Four neutrons in the 0k17/2 shell with an attraction in J = 16 pairs alone: bounds on the lowest I = 18 level

Four neutrons occupy one j = 17/2 orbit, a finite basis of 18 states. In MeV,
H = −n₁₆,
where n_J counts the pairs of angular momentum J = 0, 2, …, 16. The lowest level thus has as many J = 16 pairs as its quantum numbers permit. Bound E, the lowest of the five levels with total spin I = 18.

Bounds are rounded outwards (lower ones down, upper ones up), and the certificate's collected terms down. Gaps and percentages come from the printed numbers.

⟨H⟩ depends only on the mean n_J ≥ 0, so minimizing it under any conditions that every state obeys bounds E from below. There are 4·3/2 = 6 pairs, so E ≥ 6·(−1) = −6. Written as a sum over pairs, I² fixes X = 6 n₂ + 20 n₄ + 42 n₆ + 72 n₈ + 110 n₁₀ + 156 n₁₂ + 210 n₁₄ + 272 n₁₆ at I(I + 1) + 4·2·j(j + 1) = 342 + 646 = 988. These sum rules give −3.633, at n₀ = 161/68 and n₁₆ = 247/68.

The square of the rank-k multipole operator (k = 2, …, 17) can't be negative. Recoupled into pairs, it is G_k = 4 + 2 Σ R_k(J) n_J ≥ 0, with R_k(J) = −18{17/2 17/2 J; 17/2 17/2 k} (a 6j symbol). With v particles unpaired (the seniority), the quasi-spin Casimir gives n₀ = (4 − v)(16 − v)/36. Only v = 4 occurs here, so n₀ = 0.

Of these 17 inequalities the minimum violates nine. Each step imposes the violated one that raises the bound most. Only the closest runners-up are named, and bounds come from the unrounded minima.
1. G₃ = 4 − (9044 n₀ + 7091 n₂ + 3241 n₄ − 994 n₆ − 3766 n₈ − 3595 n₁₀ − 329 n₁₂ + 3640 n₁₄ + 1904 n₁₆)/4522 is −77/34 there. Imposing G₃ ≥ 0 gives E ≥ −3.493, at n₂ ≈ 0.8600, n₄ ≈ 1.648 and n₁₆ ≈ 3.492. In its place, G₅ (which was −4.1) would give −3.515, n₀ ≤ 0 would give −3.579 and G₇ (which was −2.4) would give −3.602.
Now all 17 hold. For a certificate, subtract the conditions with rounded multipliers, collect terms, and give all 6 pairs the lowest coefficient:
H ≥ H − 0.06654 G₃ + 0.004046 (X − 988)
≥ −4.2637 + 0.1330 n₀ + 0.1286 n₂ + 0.1286 n₄ + 0.1553 n₆ + 0.2358 n₈ + 0.3921 n₁₀ + 0.6263 n₁₂ + 0.9032 n₁₄ + 0.1285 n₁₆
≥ −4.2637 + 6·0.1285 ≥ −3.493.
Leaving out one group at a time, the linear program falls to −3.579 without the odd-rank G_k, and can spare seniority or the even-rank G_k.

Trial states in this sector bound E from above. One of greatest G₂, with n_J ≈ 0, 0.61, 0.03, 0.77, 0.41, 0.71, 0.44, 0.80, 2.24, gives E ≤ −2.235. The best I = 18 vector in 23 determinants (10 ms), with n_J ≈ 0, 0.41, 0.11, 0.92, 0.32, 0.95, 0.28, 0.74, 2.27, gives E ≤ −2.274. The best vector's excess of 1.219 MeV over −3.493 comes from the certificate's terms (multiplier times value in the unrounded state), led by 0.7747·0.738 for n₁₄ (47%), 0.2636·0.949 for n₁₀ (21%), 0.06654·2.97 for G₃ (16%), 0.4978·0.278 for n₁₂ (11%) and 0.1073·0.324 for n₈ (3%).

For O of the form a†a†a† (T1) or a†a†a (T2), the three-body terms of O†O + OO† ≥ 0 cancel, which leaves 46 matrix conditions on the n_J, of size ≤ 9. Step 1 violates ten, above all T2 at rank 11/2. That one implies 11 n₀ + 15 n₂ + 25 n₄ + 57 n₆ + 65 n₈ + 20 n₁₀ + 17 n₁₂ + 110 n₁₄ − 44 n₁₆ ≥ 0, where step 1 has −100, and this cut alone gives −3.229. With all 46, a minimum (uncertified) has n_J ≈ 0, 0.89, 0.42, 1.04, 0.16, 0.00, 0.00, 0.50, 3.00.
conditions | E ≥ | gap | time
sum rules | −3.633 | 139% | <1 ms
linear program | −3.493 | 124% | 1 ms
+ T1 | −3.493 | 124% | 20 ms
+ T2 | −2.996 | 74% | 80 ms
Gaps to the upper bound are shares of the 0.980 MeV of binding below −1.294, the mean energy of all states. So −2.996 ≤ E ≤ −2.274 MeV, with the lower bound from the T2 row, whose own certificate isn't printed.

Nearby spins have these numbers of levels, two lower bounds and upper bound.
I | levels | linear program | + T1, T2 | E ≤
14 | 8 | −2.959 | −2.710 | −2.274
15 | 5 | −3.080 | −2.771 | −2.274
16 | 7 | −3.209 | −2.847 | −2.274
17 | 4 | −3.347 | −2.917 | −2.274
18 | 5 | −3.493 | −2.996 | −2.274
19 | 3 | −3.646 | −3.079 | −2.274
20 | 4 | −3.808 | −3.165 | −2.300
21 | 2 | −3.967 | −3.252 | −2.277
A further trial vector, of unrestricted spin, puts the ground state at or below −3.699. Run on all 27 possible spins, listed or not, the linear program leaves 20 ≤ I ≤ 28 for it, the least bound among the rest being −3.646 at I = 19. Adding T1 and T2 proves that I = 28, the least bound among the rest being −3.685 at I = 26.